Error bounds on the quadrupole moment Θ_xx of cyclobutenedione

Cyclobutenedione, C₄H₂O₂, is the planar ring C(O)–C(O)–CH–CH, numbered 1 to 4 in that order, with O5 on C1 and O6 on C2. The ring atoms lie on a circle in the yz plane, with z pointing from its centre to the middle of C1–C2 and numbers increasing from +z towards +y, and outside bonds are radial. Its bonds, and their symmetric copies, are C1–C2 = 1.58, C2–C3 = 1.51, C3–C4 = 1.36, C1–O5 = 1.19 and C–H = 1.09 Å. Ĥ is the Coulomb Hamiltonian of 6 π electrons (36 more are frozen) in 6 orbitals: π₁² π₂² π₃² of Hartree–Fock (RHF) in cc-pVDZ, and the 3 virtual π combinations closest to the STO-3G space. Its rounded integrals define a finite-basis problem, not the continuum one. Energies are in mEh, with totals counted from E(RHF) = −302.320 Eh. The Fock levels are π₁ −612 (23% each on C1 and C2), π₂ −539 (34% each on O5 and O6), π₃ −425 (37% each on C3 and C4), π₄ 151 (33% each on C3 and C4), π₅ 177 (27% each on C1 and C2) and π₆ 392 (25% each on C1 and C2). Percentages are uncertified weights of orbitals on atoms and, below, of vectors in excitations i → a of the RHF determinant (only the largest are listed).

ψ is the lowest of 92 ¹A₁ states (in C₂v), and A is the quadrupole moment Θ_xx, ½Σq(3x² − r²) over all charges q, about the centre of nuclear charge (in ea₀²). Operators are projected on these states. Atomic orbitals are the valence STO-3G functions, projected on the active orbitals and Löwdin-orthogonalized. Enclose ⟨A⟩ in ψ from the means E, a and standard deviations σ, Δ of Ĥ, A in trial states φ: configuration interaction truncated by excitation rank. A sharp floor under the second level may be used. Bounds are rounded outwards. Widths are taken from the printed bounds; other table entries, intermediate steps and diagnostics use unrounded values.

As an exception, ratios quoted in the text come from the printed numbers. Bounds on sin θ and the margin after ± are rounded up, and the worst-case cos θ down.

The one-electron matrix of A has the rounded eigenvalues −0.27, 0.4, 2.08, 3.09, 6.14, 6.17, and the nuclei and frozen electrons add −16.77. Filling the unrounded ones from either end with 3 pairs gives A₋ = −12.4 ≤ A ≤ A₊ = 14.1. Shell by shell, RHF gives −16.765 (nuclei and frozen electrons) + 2×2.431 (π₁) + 2×4.221 (π₂) + 2×2.865 (π₃) ≈ 2.27. The determinant's Δ² = 2×2.73² (π₁ → π₅) + 2×2.11² (π₂ → π₆) + 2×1.72² (π₂ → π₄) + 2×0.888² (π₃ → π₅) ≈ 5.6², and its σ² = 256² is 17% π₁ π₂ → π₅ π₆, 11% π₃² → π₄² and 10% π₁ π₂ → π₄ π₅. The second ¹A₁ level (40% π₃ → π₅), rounded down, is β = 286. A verified Cholesky factorization of Ĥ − β plus a rank-one term proves that only ψ lies below it (this step needs the whole matrix, and is not timed below).

Write ψ = φ cos θ + χ sin θ, with χ ⊥ φ. Any admixture of levels above β adds to the spread of φ's energy, so (Temple, Eckart) tan θ ≤ σ/(β − E), which for CISD is 82.18/(286 + 72.2): at worst, sin θ = 0.2237 and cos θ = 0.9746. If B ⪰ 0 has mean b in φ, Cauchy–Schwarz gives ⟨B⟩ ≥ ⟨ψ|B|φ⟩²/b ≥ (b cos θ − Δ sin θ)²/b for a positive bracket (Weinhold). Here a = 1.76 and Δ = 4.777. For B = A + 12.4 the bracket is 14.16×0.9746 − 4.777×0.2237 = 12.73, so ⟨A⟩ ≥ −12.4 + 12.73²/14.16 ≈ −1.0. For B = 14.1 − A the bracket is 12.34×0.9746 − 4.777×0.2237 = 10.96, so ⟨A⟩ ≤ 14.1 − 10.96²/12.34 ≈ 4.4. Without Δ, the bound a ± (A₊ − A₋) sin θ = 1.76 ± 5.93 is 2.2 times as wide.

The same steps for each trial state, with the milliseconds taken to find it, give:
φ | dimension | ms | E | σ | a | Δ | sin θ ≤ | lower | upper
RHF | 1 | <0.1 | 0.0 | 256 | 2.27 | 5.60 | 0.667 | −8.9 | 12.0
CISD | 30 | 0.3 | −72.2 | 82.2 | 1.76 | 4.78 | 0.224 | −1.0 | 4.4
CISDT | 62 | 0.3 | −72.6 | 80.3 | 1.74 | 4.76 | 0.219 | −0.9 | 4.3
CISDTQ | 87 | 0.5 | −76.3 | 12.9 | 1.69 | 4.68 | 0.0357 | 1.34 | 2.04
CISDTQ5 | 91 | 0.4 | −76.4 | 11.5 | 1.69 | 4.68 | 0.0317 | 1.38 | 2.00

The RHF value, 2.269, is first excluded by CISDTQ, and CISDTQ5 proves that correlation in this space lowers ⟨A⟩ by 0.26 to 0.89 ea₀². ⟨A⟩ is positive, as CISDTQ is the first to prove. The width at CISDTQ5 is 107% of 0.579, the distance from RHF's 2.269 to the uncertified true 1.690.

Diagonalization (uncertified) gives E₀ = −76.41 and ⟨A⟩ = 1.690, and locates the slack. For some of the trial states, the table compares the bound on sin θ that an exact E₀ would allow with the true value, and then shows what the error χ is made of and how much it changes ⟨A⟩:
φ | E − E₀ | Eckart's √((E − E₀)/(β − E₀)) | true sin θ | χ | unsigned cosine of χ and (A − a)φ | linear term, sin 2θ ⟨χ, Aφ⟩ | ⟨A⟩ − a
CISD | 4.2 | 0.11 | 0.055 | 74% quadruples | 0.12 | −0.065 | −0.066
CISDT | 3.8 | 0.11 | 0.051 | 87% quadruples | 0.10 | −0.050 | −0.051
CISDTQ | 0.064 | 0.014 | 0.0051 | 65% 6-fold excitations | 0.034 | −0.0016 | −0.0016
CISDTQ5 | 0.047 | 0.012 | 0.0042 | 96% 6-fold excitations | 0.025 | −0.00097 | −0.00099

At CISDT, the bound on sin θ is 4.3 times the truth: it allows for an error only 362 above E₀, while the root-mean-square excitation is 1580. For CISDT, (A − a)φ is 90% singles and χ mainly quadruples, and taking the two as parallel overstates the linear term 10-fold.

With CISDTQ5's sin θ ≤ 0.0317, other observables are bounded too:
observable | range | RHF | a | Δ | lower | upper
π population of C4, the number of electrons in its atomic orbital, averaged over its C₂v images | [0, 2] | 0.898 | 0.920 | 0.205 | 0.905 | 0.934
dipole moment μ_z, Σqz over all charges q, about the centre of nuclear charge (in D) | [−22.3, 21.7] | −4.8 | −3.99 | 4.33 | −4.28 | −3.68